How low can the lattice energy of rigid-ion CeZrO₄ be, over all crystal structures?

Ions are modelled as classical hard spheres with central point charges: Ce⁴⁺ of radius 0.95 Å, Zr⁴⁺ of radius 0.75 Å and O²⁻ of radius 1.4 Å. Two ions that don't overlap have the energy Z_i Z_j/r, with r in Å, so the unit is e²/(4πε₀ Å), about 14.4 eV. The radii only define a model, which needn't reproduce a real compound. Bound E₀, the infimum of the Ewald energy per formula unit over all periodic arrangements with the composition CeZrO₄, at any density and with any cell.

Bounds are rounded outwards (lower ones down, upper ones up), and the separate crystals' energies up. Gaps come from the printed bounds, as does the final percentage saved, which is rounded up.

Onsager spreads each charge over its ion's surface. By Newton's theorem no pair energy changes, and the total with the self-energies Z²/(2R) is a nonnegative field energy. So E₀ ≥ −(16/0.95 + 16/0.75 + 16/1.4)/2 ≈ −(16.8421 + 21.3333 + 11.4286)/2 ≥ −24.81. Shells of like sign may overlap, since that only lowers their repulsion. So the cations' shells can grow by δ if the anions' shrink by δ. The best δ solves 16/(0.95 + δ)² + 16/(0.75 + δ)² = 16/(1.4 − δ)², and δ = 0.47 gives E₀ ≥ −(16/1.42 + 16/1.22 + 16/0.93)/2 ≈ −(11.2676 + 13.1148 + 17.2043)/2 ≥ −20.80.

The contact distances are Ce–Ce 1.9, Ce–Zr 1.7, Ce–O 2.35, Zr–Zr 1.5, Zr–O 2.15, O–O 2.8, and the radius ratios are 0.68 and 0.54. Each structure type (or its antitype) below has its free parameters tuned within a range and is shrunk until ions touch. Only the nearest shells are listed.
type | O around Ce | O around Zr | touching, to 0.5% | volume (Å³) | E, at most
zircon (c/a = 1.05) | 4 at 2.35, 4 at 2.71 | 4 at 2.15, 8 at 4.02 | Ce–O, Zr–O, O–O | 110 | −16.255
TlAlF₄ (c/a = 1.65) | 8 at 3.35, 8 at 4.15 | 6 at 2.15, 16 at 4.81 | Zr–O, O–O | 132 | −14.838
The first is I4₁/amd (origin choice 1) with a = 7.485 and c/a = 1.05, Ce at (0, 0, 0), Zr at (0, 0, 1/2), O at (0, 0.189, 0.294). Separate crystals, CeO₂ (fluorite type, −8.3118) + ZrO₂ (rutile type, −8.9273), give −17.239, which is lower.
The zircon type lies 4.545 above the better smearing bound. No shells overlap in it, so all of that is field energy.

More generally, replace each pair energy by a smooth h_ij(r) that is no larger beyond contact. If the matrix of Fourier transforms ĥ_ij(k) is positive semidefinite, the sum of h over all pairs and self-pairs is a sum of squares over k, so E₀ ≥ −[h_CeCe(0) + h_ZrZr(0) + 4h_OO(0)]/2. A semidefinite program takes h_ij as a Gaussian-smoothed pair energy plus a polynomial in r² times a Gaussian, and interval arithmetic verifies it. Its dual is the relaxed optimum, a set of neighbour shells (uncertified, and counted only above 0.02 neighbours) that no crystal need have. Gaps are relative to the best lattice energy found.
method | O touching Ce | O touching Zr | h_CeCe(0), h_ZrZr(0), h_OO(0) | lower bound | gap | seconds (per Gaussian width)
ionic radii | – | – | 16.842, 21.333, 2.857 | −24.81 | 44% | –
shifted radii | – | – | 11.268, 13.115, 4.301 | −20.80 | 21% | –
degree 3 | 9.06 | 9.12 | 8.758, 9.840, 4.644 | −18.59 | 7.8% | 0.8
degree 7 | 8 | 8.42 | 8.8659, 10.0031, 4.3334 | −18.102 | 5.0% | 1.8
degree 15 | 7.92 | 8.32 | 8.8715, 10.0014, 4.3137 | −18.064 | 4.8% | 3.8
degree 23 | 7.91 | 8.31 | 8.872, 10.001, 4.313 | −18.063 | 4.8% | 5.9
So −18.063 ≤ E₀ ≤ −17.239.

nearest shells | relaxed optimum | zircon type
Ce around Ce | 3.46 at 3.87, 18 at 6.14 | 4 at 4.23, 8 at 6.59
Zr around Ce | 8.81 at 3.67, 3.78 at 5.93 | 2 at 3.93, 4 at 4.23
O around Ce | 7.91 at 2.35, 11.9 at 3.99 | 4 at 2.35, 4 at 2.71
Zr around Zr | 5.61 at 3.47, 17.1 at 5.72 | 4 at 4.23, 8 at 6.59
O around Zr | 8.31 at 2.15, 13 at 3.76 | 4 at 2.15, 8 at 4.02
O around O | 11.3 at 2.80, 14.1 at 4.28 | 2 at 2.81–2.83, 6 at 3.36
Without the hard cores between like charges, the bound falls to −18.62, and the optimum has O–O pairs at 2.46.

So forming CeZrO₄ from the separate crystals above can save at most 4.8% of their lattice energy.